An infinite checkered ladder of MgTe, with a cell of 10.3 bohr and model ions

The chain runs along x with period a = 10.3 bohr, and each cell holds Mg at (0, 2.55, 0), (1/2, −2.55, 0) and Te at (0, −2.55, 0), (1/2, 2.55, 0), given as (x/a, y, z) with y and z in bohr. The atoms are clamped model ions, with Z = 2, r_c = 1.3 for Mg, and Z = 6, r_c = 1 for Te. They repel as point charges, and attract an electron by −Z[erf(2r/r_c + 2) + erf(2r/r_c − 2)]/2r. Electrons, N = 16 per cell, move in all of three-dimensional space with kinetic energy p²/2 and repulsion 1/r (atomic units). Bound the ground-state energy per cell, e, in the limit of long periodic supercells. Then do the same for a second geometry (alternating linear chain), with N = 8. That chain runs along x with period a = 9.8 bohr, and each cell holds Mg at (0, 0, 0) and Te at (1/2, 0, 0), given as (x/a, y, z) with y and z in bohr.

Bounds are rounded outwards (lower ones down, upper ones up). Gaps, percentages and bounds on energy differences come from the printed numbers.

From below. Replace the repulsion by erf(r/s)/r with s = 1.8, which is smaller and has a positive Fourier transform. Its energy then lies above its tangent at any reference charge (Onsager). Neutralize each ion by Gaussian clouds ∝ exp(−r²/w²), with the charges Mg 2 (w = 3); Te 6 (w = 1.9). The electrons become independent, and a cloud of charge q adds q erf(r/√(w² + s²))/r to its ion's potential, which makes it short-ranged:

r | 0.5 | 1 | 2 | 3 | 5
Mg | 0.48 | 0.11 | −0.35 | −0.15 | −0.017
Te | 1.6 | −0.53 | −0.83 | −0.21 | −0.0083

The constants per cell are −N/(s√π) = −5.015 for the electrons' self-energy, −13.539 for the clouds', and 1.003 from the leftover repulsions Σqq′ erfc(d/√(w² + w′² + s²))/d between sites at distance d. They come from these pairs, at unrounded d:

pair | d | number per cell | energy
Mg–Te | 5.100 | 2 | 0.330
Mg–Te | 5.150 | 4 | 0.628
Mg–Mg | 7.248 | 2 | 0.029
Te–Te | 7.248 | 2 | 0.015
Mg–Mg | 10.30 | 2 | 0.001
others | – | – | 0.0002

Neumann walls can only lower the levels, so cut space at a centred tube of cross-section 16 × 11. Outside it the potential exceeds −0.026, so nothing there lies below the Fermi level, −0.161. Each screened ion's potential is negative from the walls on, so adding its mirror images lowers the potential inside and makes it periodic. Those bands are certified with 3640 cosine and plane waves, where a Schur complement for the others costs 0.0083, and on 15 k-points, where concavity in k costs 0.0033. With both allowances they sum to at least −4.551, and the occupied ones, with all but the farthest waves' part of that complement, are:

band | parity | near k = 0 | sampled range | electrons | energy
1 | even in z | −0.534 | −0.534 to −0.521 | 2 | −1.059
2 | even in z | −0.508 | −0.521 to −0.508 | 2 | −1.025
3 | even in z | −0.254 | −0.268 to −0.254 | 2 | −0.525
4 | even in z | −0.225 | −0.265 to −0.225 | 2 | −0.487
5 | even in z | −0.203 | −0.203 to −0.180 | 2 | −0.386
6 | even in z | −0.196 | −0.196 to −0.177 | 2 | −0.369
7 | odd in z | −0.189 | −0.189 to −0.173 | 2 | −0.366
8 | odd in z | −0.161 | −0.173 to −0.161 | 2 | −0.329
The energies total −4.546. Concavity, the farthest waves and rounding take off another 0.005.

From above. Take Bloch orbitals that vanish on the walls (3137 waves, periodic parts frozen around each of 5 k-points). Confining the electric field to the tube can only raise its energy (Thomson), which bounds the electrostatics by an Ewald sum over mirror images, whose cores only repel. The freezing damps exchange at separation r by no more than a factor 1 − (r/28)², and what lies beyond is negative and dropped.

trial state | kinetic | ions and Hartree ≤ | exchange ≤ | e ≤ | time
unpolarized | 5.777 | −19.823 | −4.093 | −18.13 | 6 s

The lower bound depends on the clouds as follows, each with its own s. The sums list the three constants in the order above, and gaps are relative to the trial state's exchange energy.

clouds | s | constants + bands | e ≥ | gap to −18.13, over 4.093 | time
points (w = 0) | 2.6 | −3.472 − 17.360 + 0.074 − 3.518 | −24.28 | 150% | 11 s
Mg 2 (w = 3); Te 6 (w = 1.9) | 1.8 | −5.015 − 13.539 + 1.003 − 4.551 | −22.11 | 97% | 11 s

At fixed clouds, s trades two losses, measured here in the best trial state: the dropped repulsion erfc(r/s)/r, mirror images included, and the energy of the density's fluctuations about its mean.

s | dropped repulsion | fluctuations | constants + bands | e ≥
0.81 | 0.359 | 7.36 | −11.144 − 15.519 + 0.671 − 0.973 | −26.97
1.3 | 0.926 | 3.53 | −6.944 − 14.626 + 0.800 − 2.101 | −22.88
1.8 | 1.75 | 1.98 | −5.015 − 13.539 + 1.003 − 4.551 | −22.11
2.2 | 2.55 | 1.35 | −4.103 − 12.642 + 1.223 − 6.987 | −22.51
2.7 | 3.66 | 0.890 | −3.343 − 11.562 + 1.576 − 10.244 | −23.58

The walls can also be moved in. The spreads are the electrons' uncertified rms y and z.

tube | potential outside ≥ | e ≥ (Neumann) | spread | e ≤ (Dirichlet) | spread
12 × 7 | −0.39 | −24.29 | some at the floor | −17.37 | 2.79, 1.29
14 × 9 | −0.11 | −22.19 | 2.88, 1.51 | −17.99 | 2.89, 1.44
16 × 11 | −0.026 | −22.11 | 2.84, 1.48 | −18.13 | 2.93, 1.51

So −22.11 ≤ e ≤ −18.13, a gap of 0.249 per electron. Per cell it is 97% of the trial exchange energy and 22% of the upper bound's size. Narrowing the tube to 12 × 7 costs 2.18 below and 0.76 above, and there the proved floor outside, which is not sharp, limits the Fermi level. At s = 1.8 the two losses make up 44.0% and 49.7% of the gap, and the band sum's allowances 0.3%, which leaves 6.0% for the rest.

The second chain. With s = 1.8 and the clouds Mg 2 (w = 3.3); Te 6 (w = 1.8), the pair terms include 0.472 from 2 Mg–Te at 4.900 and 0.002 from 1 Mg–Mg at 9.800. In a tube of 11 × 11, the floor outside is −0.017 and the bands fill to −0.142:

band | parity | near k = 0 | sampled range | electrons | energy
1 | even in y, even in z | −0.482 | −0.482 to −0.479 | 2 | −0.961
2 | even in y, even in z | −0.213 | −0.247 to −0.213 | 2 | −0.461
3 | even in y, odd in z | −0.151 | −0.151 to −0.142 | 2 | −0.293
4 | odd in y, even in z | −0.151 | −0.151 to −0.142 | 2 | −0.293
The energies total −2.008. Concavity, the farthest waves and rounding take off another 0.003.

trial state | kinetic | ions and Hartree ≤ | exchange ≤ | e ≤ | time
unpolarized | 2.883 | −9.887 | −2.044 | −9.04 | 1 s

clouds | s | constants + bands | e ≥ | gap to −9.04, over 2.044 | time
points (w = 0) | 2.7 | −1.672 − 8.358 + 0.050 − 2.122 | −12.11 | 150% | 1 s
Mg 2 (w = 3.3); Te 6 (w = 1.8) | 1.8 | −2.508 − 6.966 + 0.474 − 2.011 | −11.02 | 97% | 1 s

s | dropped repulsion | fluctuations | constants + bands | e ≥
0.81 | 0.177 | 3.68 | −5.572 − 8.080 + 0.352 − 0.418 | −13.72
1.3 | 0.454 | 1.76 | −3.472 − 7.572 + 0.401 − 0.893 | −11.54
1.8 | 0.849 | 0.988 | −2.508 − 6.966 + 0.474 − 2.011 | −11.02
2.2 | 1.22 | 0.670 | −2.052 − 6.474 + 0.550 − 3.192 | −11.17
2.7 | 1.72 | 0.440 | −1.672 − 5.892 + 0.663 − 4.760 | −11.67

tube | potential outside ≥ | e ≥ (Neumann) | spread | e ≤ (Dirichlet) | spread
7 × 7 | −0.20 | −11.44 | 1.57, 1.57 | −8.51 | 1.29, 1.29
9 × 9 | −0.057 | −11.09 | 1.58, 1.58 | −8.95 | 1.44, 1.44
11 × 11 | −0.017 | −11.02 | 1.55, 1.55 | −9.04 | 1.52, 1.52

So −11.02 ≤ e ≤ −9.04, a gap of 0.248 per electron. Per formula unit (2 in the first cell and 1 in the second), the second energy minus the first lies between −1.96 and 2.02, though the upper bounds alone differ by 0.03.